Bounds on the charge gap of o-divinylbenzene in the Hubbard model

The molecule is C₁₀H₁₀, with the SMILES C=Cc1ccccc1C=C. Its 10 carbons, numbered in that order, have one π orbital each, and the 10 bonds are 1–2–…–10 and 3–8. The Hamiltonian is H = −t Σ hᵢⱼ + U Σ nᵢ↑nᵢ↓, where hᵢⱼ = Σσ (c†ᵢσ cⱼσ + h.c.) hops along a bond. Here t = 1 and U = 2, so energies are in units of t.

E(N) is the lowest energy of this finite lattice model with N π electrons and any spin. We bound Δ = E(11) + E(9) − 2E(10), the model's ionization energy less its electron affinity.

Bounds are rounded outwards (lower ones down, upper ones up). Differences and percentages come from the printed numbers.

The Hückel levels are ±2.2470, ±1.4142 (twice), ±0.8019 and ±0.5550, so 10 free electrons close a shell below a gap of 1.1100. Atom by atom, the frontier orbitals are (0.48, 0.27, −0.33, −0.12, 0.27, 0.27, −0.12, −0.33, 0.27, 0.48) at −0.5550 and (0.48, −0.27, −0.33, 0.12, 0.27, −0.27, −0.12, 0.33, 0.27, −0.48) at 0.5550. The graph is bipartite, so particle–hole symmetry gives E(11) = E(9) + 2.

energy | N = 9 | N = 10 | N = 11 | second difference
free electrons | −12.3096 | −12.8646 | −12.3096 | 1.1100
least interaction energy | 0 | 0 | 2 | 2
best determinant found (upper bounds) | −8.374 | −7.868 | −6.374 | 0.988
Lanczos vector (upper bounds) | −8.990 | −8.644 | −6.990 | 1.308

The Lanczos vectors have spins 1/2, 0 and 1/2. To prove Δ > 0, lower bounds on E(9) and E(11) must add up to more than 2×(−8.644) = −17.288. For each N we minimize ⟨H⟩ over moments for which ⟨A†B⟩ is a positive semidefinite matrix and ⟨A†(Σnᵢ − N)⟩ = 0, averaging over the symmetry (1↔10, 2↔9, 3↔8, 4↔7, 5↔6), and verify the dual solution in interval arithmetic. For N = 9 and 11 every multiplet has a member with total Sᶻ = ½, so that is fixed too. Rung 0 draws A and B from 1, cᵢσ, nᵢ, nᵢ↑nᵢ↓, cᵢ↑cᵢ↓ and the spins Sᵢ, and each later rung adds a family, all together with adjoints, spin-rotated images and i ↔ j.

rung | added | most moments | seconds | E(9) ≥ | E(10) ≥ | E(11) ≥ | Δ ≥ | Δ ≤
0 | – | 325 | 0.3 | −12.310 | −12.865 | −10.310 | −5.332 | 9.750
1 | nᵢ↓cᵢ↑ on the 10 atoms | 465 | 0.5 | −9.510 | −8.988 | −7.510 | 0.268 | 1.996
2 | Sᶻᵢcⱼ↑ + S⁻ᵢcⱼ↓ on the 10 bonds | 979 | 2.2 | −9.213 | −8.790 | −7.213 | 0.862 | 1.600
3 | Sᶻᵢcₖ↑ + S⁻ᵢcₖ↓ on the 12 pairs i, k two bonds apart | 2061 | 18 | −9.155 | −8.733 | −7.155 | 0.978 | 1.486
4 | c†ⱼ↓cᵢ↑cᵢ↓ on the 10 bonds | 3151 | 44 | −9.133 | −8.729 | −7.133 | 1.022 | 1.478
5 | c†ᵢσ cⱼσ′ and cᵢσ cⱼσ′ on the 10 bonds | 3750 | 67 | −9.102 | −8.714 | −7.102 | 1.084 | 1.448

Rung 1 is the first to prove Δ > 0. By the last, 10 electrons are favoured over both 9 and 11 for every chemical potential between −8.644 + 9.102 = 0.458 and −7.102 + 8.644 = 1.542. Rung 4 shows that the determinants' 0.988 is too low. The last brackets on the three energies are 0.112, 0.070 and 0.112 wide, which makes that on Δ 0.364 wide, or 28% of the trial states' |Δ|.

Rung 3 gives these bounds when it is told less about the sector.

rung 3 with | E(9) ≥ | E(10) ≥ | E(11) ≥ | Δ ≥ | Δ ≤
no condition on Sᶻ | −9.200 | −8.733 | −7.200 | 0.888 | 1.486
only ⟨Σnᵢ⟩ = N | −9.200 | −8.733 | −7.200 | 0.888 | 1.486

These are some of the last rung's uncertified moments, with the symmetry-averaged trial states' in brackets.

moment | N = 9 | N = 10 | N = 11
⟨n₁⟩ | 0.873 (0.860) | 1.000 (1.000) | 1.127 (1.140)
⟨n₂⟩ | 0.899 (0.895) | 1.000 (1.000) | 1.101 (1.105)
⟨n₃⟩ | 0.884 (0.878) | 1.000 (1.000) | 1.116 (1.122)
⟨n₄⟩ | 0.933 (0.953) | 1.000 (1.000) | 1.067 (1.047)
⟨n₅⟩ | 0.911 (0.914) | 1.000 (1.000) | 1.089 (1.086)
Σ⟨nᵢ↑nᵢ↓⟩ | 1.225 (1.327) | 1.661 (1.726) | 2.225 (2.328)

For other values of U rung 3 gives:

U | E(9) | E(10) | E(11) | Δ ≥ | trial Δ | Δ ≤
1 | [−10.533, −10.481] | [−10.587, −10.560] | [−9.533, −9.481] | 1.054 | 1.158 | 1.212
4 | [−7.313, −6.909] | [−6.113, −5.902] | [−3.313, −2.909] | 1.178 | 1.986 | 2.408
8 | [−5.515, −4.927] | [−3.532, −3.333] | [2.485, 3.073] | 3.636 | 4.812 | 5.210
16 | [−4.232, −3.632] | [−1.824, −1.731] | [11.768, 12.368] | 10.998 | 12.198 | 12.384